Diamagnetism and the Landau bound combined

A particle in the plane has H = Π² + V, where Π = p − A and ħ = 2m = 1. The field curl A is B = 4r² + 6, and V = 3r. Enclose its lowest energy E₀ over all angular momenta.

Bounds are rounded outwards (lower ones down, upper ones up). Gaps and percentages come from the rounded numbers as printed.

As [Π₁, Π₂] = iB, Π² − B is a square. By the diamagnetic inequality also Π² ≥ div W − W² for any radial field W, with div W = W′ + W/r. Mixing them in shares θ and 1 − θ gives H ≥ U = V + θB + (1 − θ)(div W − W²).

θ = 1 has U = 4r² + 3r + 6, and so E₀ ≥ 6.

θ = 0 with W = 1 has
  U = 3r + (1/r − 1) = 3r − 1 + 1/r
  r(U − 17/7) = 3r² − 24r/7 + 1 = 3(r − 4/7)² + 1/49 ≥ 0
so E₀ ≥ 17/7 > 2.428.

θ = 9/10 with W = 6r + 1 has
  U = 3r + (9/10)(4r² + 6) + (1/10)(−36r² − 12r + 11 + 1/r) = 9r/5 + 13/2 + 1/(10r)
  r(U − 22/3) = 9r²/5 − 5r/6 + 1/10 = (9/5)(r − 25/108)² + 23/6480 ≥ 0
so E₀ ≥ 22/3 > 7.333.

Upper bound. Take A azimuthal, of size r³ + 3r. Radial states see the potential r⁶ + 6r⁴ + 9r² + 3r. The state ψ = e^(−a²r²/2) has ⟨rⁿ⁺²⟩/⟨rⁿ⟩ = (n + 2)/(2a²) and ⟨r⟩ = √π/(2a), and kinetic energy a². So ⟨H⟩ = a² + 6/a⁶ + 12/a⁴ + 9/a² + 3√π/(2a), which has a minimum near a = 2.07, and a = 2 gives E₀ ≤ 4 + 3/32 + 3/4 + 9/4 + 3√π/4 = 227/32 + 3√π/4 < 8.424.

So 7.333 ≤ E₀ ≤ 8.424, a gap of 15% of ⟨Π²⟩ (7.09). Numerically (uncertified) E₀ ≈ 8.3869. On the same scale the lower bounds 6.000, 2.428 and 7.333 miss it by 34%, 84% and 15%, and the upper by 0.52%.